Extended Bose–Hubbard model on the nbo net at filling 1

Each site of the infinite nbo net (the face and edge centres of a cubic lattice, with square-planar bonds) holds any number of bosons, n = b†b. A site has 4 neighbours.
H = −Σ_⟨ij⟩ K_ij + (1/3) Σ_⟨ij⟩ n_i n_j + Σ u_i, with K_ij = b_i†b_j + h.c. and u = (3/2)n(n − 1).
Bound e, the lowest energy per site at mean density ⟨n⟩ = 1.

Bounds and percentage ranges are rounded outwards (lower ends down, upper ends up). Gaps and other percentages come from the printed numbers.

Anderson's bound writes H as a sum of overlapping cluster Hamiltonians h, each at least its lowest level. Single bonds need no chemical potential here. Each h conserves N = Σ n, so small N can be diagonalized (levels at or near the minimum are rounded down, to certified floors). For the tail of large N, h is bounded by a sum of one-site floors, since ±K_ij ≤ n_i + n_j, and n_i n_j ≥ 0.
A bond has h = −K₁₂ + (1/3)n₁n₂ + ¼(u₁ + u₂). On |1, 1⟩, |2, 0⟩ (symmetrized) it is [1/3, −2; −2, 3/4]. For N = 0…6 the lowest levels are 0, −1, −1.4692, −1.404, −0.804, 0.334, 2.009. For whole n the floor is 0.375n² − 1.375n ≥ n − 3.75 on each end, so h ≥ N − 7.5, which is at least −0.5 from N = 7 on. So e ≥ 2 × (−1.4692) ≥ −2.939.

For the star of bonds around a site, let h be 0.64u + 0.06n at the centre, plus the mean of 0.36u + 0.63n − 2K + (2/3)n n_centre over its 4 neighbours. For N = 0…8 the lowest levels are 0, −0.892, −1.358, −1.621, −1.739, −1.7403, −1.637, −1.438, −1.149, and none is below −0.773 from there to N = 16. For whole n the floor is 0.96n² − 2.9n ≥ 0.6n − 3.16 on the centre and 0.135n² − 0.4775n ≥ 0.6n − 2.15 on each of 4 tips, so h ≥ 0.6N − 11.76, which is at least −1.56 from N = 17 on. The stars add up to H with u replaced by u + 0.69n, so e ≥ −0.69 − 1.7403 ≥ −2.431.

Trial states bound e from above. The best Gutzwiller product of one-site states that was found has probabilities P(0), P(1), … ≈ 0.282, 0.476, 0.205, 0.034, 0.003, <0.001, … with |⟨b⟩| = 0.97. From its unrounded amplitudes, on-site energy 0.976, neighbours' interaction 0.667 and hopping −3.793 give e ≤ −2.150. Products of clusters of 2 sites, holding 1/4 of the bonds, give −2.169. Those of 4 sites, holding 3/8 of the bonds, give −2.180.

In the table, a cluster's bonds first have equal weights within a class, each with its share of its ends. Then each u, n, K_ij and n_i n_j gets its own weight. The chemical potential is optimized for every entry. Sectors up to the listed N are certified one by one, on symmetric states, which hold the lowest level by Perron–Frobenius. Gaps from the reweighted bounds to −2.180 are relative to T = 3.79, the size of the hopping energy in the cluster product.
clusters | sites | N ≤ | states in the largest sector | e ≥ (equal) | e ≥ (reweighted) | gap | seconds
bonds | 2 | 24 | 13 | −2.939 | −2.939 | 20% | 0.07
stars | 5 | 18 | 515 | −2.439 | −2.431 | 6.6% | 0.5
hexagons | 6 | 21 | 5626 | −2.462 | −2.462 | 7.4% | 0.7

Once averaged over the lattice's symmetries, a state has the same ⟨n⟩, ⟨u⟩ and ⟨K⟩ throughout each class, and reweighting exploits that. The optimum of the equally weighted stars has these uncertified averages:
part | averages | its best share of the class's u or K
α: 1 site of degree 4 | ⟨n⟩ = 1.00, ⟨u⟩ = 0.93 | 0.64
β: 4 sites of degree 1 | ⟨n⟩ = 1.00, ⟨u⟩ = 0.81 | 0.36
4 bonds α–β | ⟨K⟩ = 1.94 | 1.00
After reweighting, ⟨u⟩ = 0.88 on sites and ⟨K⟩ = 1.94 on bonds. Leaving the weights of n or of u unoptimized gives −2.432 or −2.439. With all weights free, also making equivalent sites agree on every P(n) up to n = 4 adds nothing visible. At the reweighted optimum (−2.431) the 5-site cluster has N = 5, and P(n) ≈ 0.263, 0.502, 0.208, 0.026, 0.001, <0.001, … on a site of degree 4, against 0.279, 0.480, 0.205, 0.033, 0.003, <0.001, … in the cluster product. Thus −2.431 ≤ e ≤ −2.180, and the Gutzwiller bound is too high by 0.79% to 7.5% of T.

With the hopping scaled by s, using reweighted stars:
s | e ≥ | Gutzwiller e ≤ | its largest |⟨b⟩|
1/4 | 0.309 | 0.466 | 0.80
1/2 | −0.537 | −0.316 | 0.93
3/4 | −1.470 | −1.213 | 0.96
5/4 | −3.405 | −3.106 | 0.98
3/2 | −4.386 | −4.074 | 0.99
2 | −6.361 | −6.028 | 0.99
As e is concave in s, the true hopping energy at s = 1 is at least (−6.361 + 2.18)/1 = −4.181 and at most (−2.18 − 0.309)/0.75 < −3.318.